Building a superpotential for a Coulomb-plus-two-thirds-power potential for charmonium, one function at a time

In the continuum in three dimensions, H = −0.625∇² + V(r), in GeV and GeV⁻¹, for two quarks of mass 1.6, with V(r) = −0.4/r + 0.4r^(2/3). Bound the lowest level E with ℓ = 2 and with ℓ = 4 by factorizing H. Errors are relative to the kinetic energy.

Bounds are rounded outwards (lower ones down, upper ones up). Errors come from the printed numbers, unless stated otherwise; those marked "under" are worst cases, rounded up.

For ℓ = 2 and any φ(r), let A = d/dr − 3/r + φ. On reduced radial functions H = 0.625A†A + L, where L = V + 0.625(φ′ + 6φ/r − φ²), so E ≥ inf L (Barta), as A†A ≥ 0. If the solution of Au = 0 has a finite norm and energy, it gives the upper bound ⟨L⟩. Maximizing inf L is a convex problem. Of 28 candidate terms, each step adds the one that does best and can be rounded and proved in interval arithmetic, with near ties going to the shorter formula. A few of the others, picked by rank, are compared with it, using unrounded and uncertified optima. The tables give each step's bounds, L at a few radii, and the time to round and prove the lower bound. Errors are measured from the middle of the node count's interval.

1. Alone, a constant leaves an error of 18%. Using 1/(10 + r) instead would make it 1.5 times as large, and using e^(−0.1r) instead would make it 1.7 times as large. With φ = 0.8, L = 2.6/r − 0.4 + 0.4r^(2/3) ≥ 1.257, tightest at r ≈ 3.9. Here u = r³ exp(−0.8r).
2. Adding 1/(10 + r) removes 99% of the error. That gain would be 98% as large with r/√(100 + r²), 87% with r e^(−0.01r²) and under 1% with 1/r. With φ = 2.31 − 21.544/(10 + r), L = 8.2625/r − 3.3350625 + 0.4r^(2/3) − 80.79/(r(10 + r)) + 62.2083/(10 + r) − 276.62496/(10 + r)² ≥ 1.32761, tightest at r ≈ 2.3 and 4.9. Here u = r³ (10 + r)^(21.544) exp(−2.31r).
3. Adding r e^(−0.01r²) removes 70% of the error. That gain would be 98% as large with r/(100 + r²), 24% with 1/(5 + r) and under 1% with r^(1/3). With φ = 2.48 − 23.24/(10 + r) − 0.01407r e^(−0.01r²), L = 8.9/r − 3.844 + 0.4r^(2/3) − 0.06155625e^(−0.01r²) + 0.043617r e^(−0.01r²) + 0.000175875r²e^(−0.01r²) − 0.0001237280625r²e^(−0.02r²) − 87.15/(r(10 + r)) + 72.044/(10 + r) − 0.4087335r e^(−0.01r²)/(10 + r) − 323.036/(10 + r)² ≥ 1.32811, tightest at r ≈ 2.9 and 6.2.
4. Adding r/(4 + r²) removes 79% of the error. That gain would be 97% as large with r/√(1 + r²). With φ = 2.482 − 23.62/(10 + r) − 0.0123r e^(−0.01r²) + 0.0936r/(4 + r²), φ′ = 23.62/(10 + r)² + 0.000246(r² − 50)e^(−0.01r²) − 0.0936(2 + r)(r − 2)/(4 + r²)² and L ≥ 1.328281, tightest at r ≈ 3.1 and 5.8.
5. Adding r e^(−0.5r) removes 86% of the error. That gain would be about as large with r e^(−0.25r²). With φ = 2.493 − 23.713/(10 + r) − 0.012981r e^(−0.01r²) + 0.0644r/(4 + r²) + 0.006967r e^(−0.5r), φ′ = 23.713/(10 + r)² + 0.00025962(r² − 50)e^(−0.01r²) − 0.0644(2 + r)(r − 2)/(4 + r²)² + 0.0034835(2 − r)e^(−0.5r) and L ≥ 1.3283208, tightest at r ≈ 1.3, 2.8 and 4.7.

A validated node count gives 1.328327262 < E < 1.328327263, with a kinetic energy near 0.398.
step | lower | error | upper | error | L(2) | L(2.9) | L(4.1) | L(5.6) | L(8) | time
1 | 1.257 | 18% | 1.347 | 4.7% | 1.535 | 1.310 | 1.259 | 1.326 | 1.525 | 8 ms
2 | 1.32761 | 0.18% | 1.3283345 | 0.0018% | 1.32792 | 1.32797 | 1.32787 | 1.32801 | 1.3389 | 30 ms
3 | 1.32811 | 0.055% | 1.32832807 | 0.00020% | 1.32951 | 1.32812 | 1.32821 | 1.32814 | 1.32819 | 70 ms
4 | 1.328281 | 0.012% | 1.328327275 | 3.1×10⁻⁶% | 1.328609 | 1.328288 | 1.328317 | 1.328283 | 1.328598 | 0.1 s
5 | 1.3283208 | 0.0016% | 1.3283272632 | under 4×10⁻⁷% | 1.3283495 | 1.3283211 | 1.3283240 | 1.3283290 | 1.3283227 | 0.2 s

Refitting without one term multiplies the final unrounded error by 1100 (a constant), 1000 (1/(10 + r)), 73 (r e^(−0.01r²)), 12 (r/(4 + r²)) and 7.1 (r e^(−0.5r)). At step 5 the dual optimum (uncertified), the lowest-energy distribution that these terms can't rule out, puts probabilities 0.012, 0.345, 0.596 and 0.047 at r ≈ 1.29, 2.80, 4.83 and 7.86. Its ⟨r⟩ ≈ 4.23 and ⟨V⟩ ≈ 0.931 compare with the true 4.23 and 0.931.

For ℓ = 4, L = V + 0.625(φ′ + 10φ/r − φ²).

1. Alone, a constant leaves an error of 12%. Using 1/(20 + r) instead would make it 1.4 times as large, and using e^(−0.05r) instead would make it 1.5 times as large. With φ = 0.9, L = 5.225/r − 0.50625 + 0.4r^(2/3) ≥ 1.685, tightest at r ≈ 6.0. Here u = r⁵ exp(−0.9r).
2. Adding e^(−0.1r) removes 99% of the error. That gain would be 99% as large with r/(400 + r²). With φ = 1.72 − 1.5635e^(−0.1r), L = 10.35/r − 1.849 + 0.4r^(2/3) − 9.771875e^(−0.1r)/r + 3.45924375e^(−0.1r) − 1.52783265625e^(−0.2r) ≥ 1.74111, tightest at r ≈ 4.2 and 6.9. Here u = r⁵ exp(−1.72r − 15.635e^(−0.1r)).
3. Adding r e^(−0.5r) removes 39% of the error. That gain would be 98% as large with r/√(100 + r²). With φ = 1.76 − 1.662e^(−0.1r) + 0.0494r e^(−0.5r), L = 10.6/r − 1.936 + 0.4r^(2/3) − 10.3875e^(−0.1r)/r + 3.760275e^(−0.1r) − 1.7264025e^(−0.2r) + 0.339625e^(−0.5r) − 0.1241175r e^(−0.5r) + 0.1026285r e^(−0.6r) − 0.001525225r²e^(−r) ≥ 1.74133, tightest at r ≈ 4.6 and 7.6.

A validated node count gives 1.74166970 < E < 1.74166971, with a kinetic energy near 0.479.
step | lower | error | upper | error | L(3) | L(4.6) | L(6) | L(7.7) | L(10) | time
1 | 1.685 | 12% | 1.758 | 3.4% | 2.067 | 1.736 | 1.685 | 1.732 | 1.873 | 6 ms
2 | 1.74111 | 0.12% | 1.7416771 | 0.0015% | 1.74415 | 1.74121 | 1.74125 | 1.74144 | 1.74896 | 40 ms
3 | 1.74133 | 0.071% | 1.7416716 | 0.00040% | 1.74540 | 1.74134 | 1.74153 | 1.74134 | 1.74465 | 60 ms

At step 3 the dual optimum (uncertified), the lowest-energy distribution that these terms can't rule out, puts probabilities 0.52 and 0.48 at r ≈ 4.7 and 7.7. Its ⟨r⟩ ≈ 6.14 and ⟨V⟩ ≈ 1.26 compare with the true 6.14 and 1.26.

These factorizations alone put the excitation energy between 0.41300 and 0.41336.